Quantum free energy of a crystal with the Heusler structure at T = 1/8

An infinite crystal has lattice vectors (0, 2, 2), (2, 0, 2) and (2, 2, 0), with A of mass 1 at (0, 0, 0), B of mass 2 at (1, 1, 1), (3, 3, 3) and C of mass 6 at (2, 2, 2). Each pair along a unit vector n has energy ½κ(n·(u − u′))² in its displacements, with κ = 4 at distance √3 and κ = 1 at distance 2. With ħ and Boltzmann's constant 1, bound W, the excess of the quantum over the classical free energy per mode.

Bounds are rounded outwards (lower ones down, upper ones up), and the gaps between them come from the printed numbers.

W is the mean of g = T ln(sinh y/y), y = 4√x, over the eigenvalues x = ω² of D, the matrix of force constants with each row divided by the mass of its site. As a sum of T ln(1 + x/ν²) over Matsubara frequencies ν, g(x) has derivatives of alternating sign. Since (a − b)² ≤ 2a² + 2b² for each spring, x is at most twice the highest ω² of one atom with the rest clamped, so x ≤ 76/3.

Site A has eight springs of 4 to mass 2 and six springs of 1 to mass 6, so its own block of D has eigenvalues 38/3, 38/3, 38/3 and it adds to tr D² 3×(38/3)² + 8×8 + 6×1/6 = 1639/3.
Each of the two sites B has four springs of 4 to mass 6, four springs of 4 to mass 1 and six springs of 1 to mass 2, so its own block of D has eigenvalues 19/3, 19/3, 19/3 and it adds to tr D² 3×(19/3)² + 4×4/3 + 4×8 + 6×1/4 = 955/6.
Site C has eight springs of 4 to mass 2 and six springs of 1 to mass 1, so its own block of D has eigenvalues 19/9, 19/9, 19/9 and it adds to tr D² 3×(19/9)² + 8×4/3 + 6×1/6 = 676/27.

For k = 0, 1, …, the moments mₖ = ⟨xᵏ⟩ begin 1, 247/36, 12011/162, 2849797/2916, then about 14047.1, 209649. The means of (76/3 − x)xᵏ begin 665/36, 16147/162, 2627219/2916, then about 10711.1, 146210. These means, and the rules and series below, use the unrounded moments.

A Gauss, Radau or Lobatto rule replaces the spectrum by a few weighted nodes with the same moments up to order K, fixing none, one or both ends of x's range as nodes. The others are the roots of a polynomial that is orthogonal under the weight which vanishes at those ends. The rule integrates a Hermite interpolant of g, whose remainder has one sign, so rules with a node at 0 give lower bounds and the others upper bounds.
K = 1: Lobatto gives (35/48) g(0) + (13/48) g(76/3), so W ≥ 0.556.
   Gauss gives g(247/36), so W ≤ 0.930.
K = 2: Radau gives 0.3651 g(0) + 0.6349 g(10.81), so W ≥ 0.784.
   Radau gives 0.9265 g(5.396) + 0.07349 g(76/3) ≈ 0.738 + 0.151, so W ≤ 0.889.
K = 3: Lobatto gives 0.2939 g(0) + 0.6767 g(9.039) + 0.02937 g(76/3) ≈ 0 + 0.748 + 0.060, so W ≥ 0.808.
   Gauss, from the roots of 947133x² − 16397262x + 42281125, gives 0.6631 g(3.153) + 0.33691 g(14.160) ≈ 0.369 + 0.491, so W ≤ 0.860.
K = 4: Radau, from the roots of x² − 19.7961x + 71.4790, gives 0.1371 g(0) + 0.5947 g(4.751) + 0.2682 g(15.05) ≈ 0 + 0.4356 + 0.4051, so W ≥ 0.840.
   Radau, from the roots of x² − 16.108x + 38.142, gives 0.6230 g(2.884) + 0.37053 g(13.224) + 0.006492 g(76/3) ≈ 0.326 + 0.518 + 0.013, so W ≤ 0.857.

Gaps are relative to the last row's midpoint, W ≈ 0.850, and some odd K are skipped.
K | W ≥ | W ≤ | gap/W
5 | 0.8423 | 0.8509 | 1.0%
6 | 0.8471 | 0.8505 | 0.40%
7 | 0.8479 | 0.8501 | 0.26%
8 | 0.84899 | 0.84993 | 0.11%
10 | 0.84951 | 0.84972 | 0.025%
12 | 0.849569 | 0.849654 | 0.010%
These rules and 12 exact moments took 2 s. The Wigner–Kirkwood series begins with about 2.2870 − 13.181 + 176.50 − 3044.3 ≈ −2879, with growing terms. At K = 8, knowing only x ≤ 152/3 gives W ≤ 0.84997, and having no ceiling W ≤ 0.85001, which multiply the gap by 1.0 and 1.1.

Doubling the mass of every B changes the moments to 1, 95/18, 68287/1296, 15535565/23328, 15058765315/1679616, …, and K = 12 then gives 0.695262 ≤ W′ ≤ 0.695301. The reduced isotopic partition-function ratio r per B has ln r = 6(W − W′)/T, so 7.4048 ≤ ln r ≤ 7.4109, where Bigeleisen and Mayer's first-order formula gives 25.3.